A strict-correlation bound on the ground state of four electrons hopping on 12 sites of a kagome lattice

A finite lattice model has four spin-polarized electrons, at most one per site. Along two unit vectors at 60°, the sites are A (4,0), B (4,1), C (1,2), D (2,2), E (3,2), F (0,3), G (2,3), H (0,4), J (1,4), K (2,4), L (0,5), M (2,5):

       A
        B
   C D E
  F   G
   H J K
    L   M

The Coulomb pair energy 60/r is rounded to w = 60, 35, 30, 23, 20, 17, 17, 15, 14, 13 at squared distances r² = 1, 3, 4, 7, 9, 12, 13, 16, 19, 21. A trap 18r² around G gives the rounded site energies v = A 126, B 72, C 54, D 18, E 18, F 72, G 0, H 54, J 18, K 18, L 72, M 72. With n_i counting the particles on site i, the Hamiltonian is Ĥ = T + Σ v_i n_i + W, where W is the total repulsion and T hops with amplitude −t = −15 along the bonds AB, BE, CD, CF, DE, DG, EG, FH, GJ, GK, HJ, HL, JK, JL, KM. E₀ is its lowest eigenvalue.

Bounds are rounded outwards (lower ones down, upper ones up). Gaps come from the printed numbers.

The pair energies are
   B  C  D  E  F  G  H  J  K  L  M
A 60 23 30 35 17 23 15 17 17 13 14
B    23 35 60 17 30 17 20 23 15 17
C       60 30 60 35 35 30 23 23 17
D          60 35 60 30 35 30 23 20
E             23 60 23 30 35 20 23
F                30 60 35 23 30 17
G                   35 60 60 30 30
H                      60 30 60 23
J                         60 60 35
K                            35 60
L                               30

Upper bounds. Without hopping, a best configuration (list of occupied sites) is CEJK, with repulsion 30 + 30 + 23 + 30 + 35 + 60 = 208 and site energy 108, so E₀ ≤ 316. A trial vector from diagonalizing 495 states gives E₀ ≤ 236.09, with ⟨n⟩ = A 0.01, B 0.24, C 0.49, D 0.44, E 0.63, F 0.13, G 0.23, H 0.39, J 0.38, K 0.67, L 0.23, M 0.16. Gaps are relative to the 79.91 that hopping gains.

Lower bounds. For any potential u, Ĥ = (T + Σ (v_i + u_i) n_i) + (W − Σ u_i n_i). The first part describes free fermions, and is at least the sum of its lowest filled levels, which are rounded down here. The second is classical, and is at least its minimum over the 495 configurations.
1. Take u = 0. The filled levels sum to −30.19 − 2.01 + 20.04 + 25.72 = 13.56. The classical minimum is 120, at ACLM. So E₀ ≥ 133.56 (gap 128%).
2. Take u = −v, which leaves bare hopping. The filled levels sum to −44.79 − 30.16 − 22.74 − 17.33 = −115.02. The classical minimum is 208 + 108 = 316, at CEJK (tied with DEHK). So E₀ ≥ 200.98 (gap 44%).
3. Take the mean field of the trial occupations, Σ_{j≠i} w_ij ⟨n_j⟩, rounded and shifted: u = (0, 13, 18, 51, 28, 35, 84, 28, 58, 24, 26, 17). The filled levels sum to 20.47 + 32.66 + 54.46 + 58.83 = 166.42. The classical minimum is 141 − 149 = −8, at BFGM. So E₀ ≥ 158.42 (gap 97%).
4. Maximize over u, which is Kohn–Sham theory with the strictly correlated functional, and round: u = (0, 13, 36, 69, 56, 31, 89, 38, 71, 57, 29, 14). The filled levels sum to 40.27 + 55.33 + 66.92 + 73.45 = 235.97. The classical minimum is 152 − 164 = −12, at ADHK (tied with 9 others). So E₀ ≥ 223.97 (gap 15%).

Before u is rounded, mixtures of the free ground states and of the classical minima share one density, A 0.03, B 0.38, C 0.42, D 0.41, E 0.55, F 0.16, G 0.26, H 0.41, J 0.37, K 0.58, L 0.21, M 0.20 (uncertified; rounding makes them total 3.98). The determinant of the filled levels is itself a trial state, with energy at most 240.0. The gap of 12.12 has two sources: the trial vector lies 2.65 above step 4's sum of levels and 9.47 above its classical minimum. Eight of the vector's likeliest configurations are
configuration | repulsion W | Σu | W − Σu above its minimum | probability
CEHK | 30 + 35 + 23 + 23 + 35 + 30 = 176 | 187 | 1 | 0.083
CEJK | 30 + 30 + 23 + 30 + 35 + 60 = 208 | 220 | 0 | 0.076
DEHK | 60 + 30 + 30 + 23 + 35 + 30 = 208 | 220 | 0 | 0.069
CEKL | 30 + 23 + 23 + 35 + 20 + 35 = 166 | 178 | 0 | 0.052
DEJK | 60 + 35 + 30 + 30 + 35 + 60 = 250 | 253 | 9 | 0.043
BDHK | 35 + 17 + 23 + 30 + 30 + 30 = 165 | 177 | 0 | 0.037
DEKL | 60 + 30 + 23 + 35 + 20 + 35 = 203 | 211 | 4 | 0.034
CEJM | 30 + 30 + 17 + 30 + 23 + 35 = 165 | 177 | 0 | 0.024

Changing the hopping, with u optimized anew and each gap relative to that hopping's gain:
t | E₀ ≥, with u = 0 | E₀ ≥, best u | E₀ ≤ | gap
1 | 172.9 | 313.22 | 314.81 | 134%
3 | 170.1 | 304.26 | 308.08 | 48%
10 | 154.2 | 259.48 | 269.32 | 21%
15 | 133.5 | 223.97 | 236.09 | 15%
30 | 41.3 | 113.52 | 128.66 | 8.1%
100 | −472.1 | −417.32 | −399.33 | 2.5%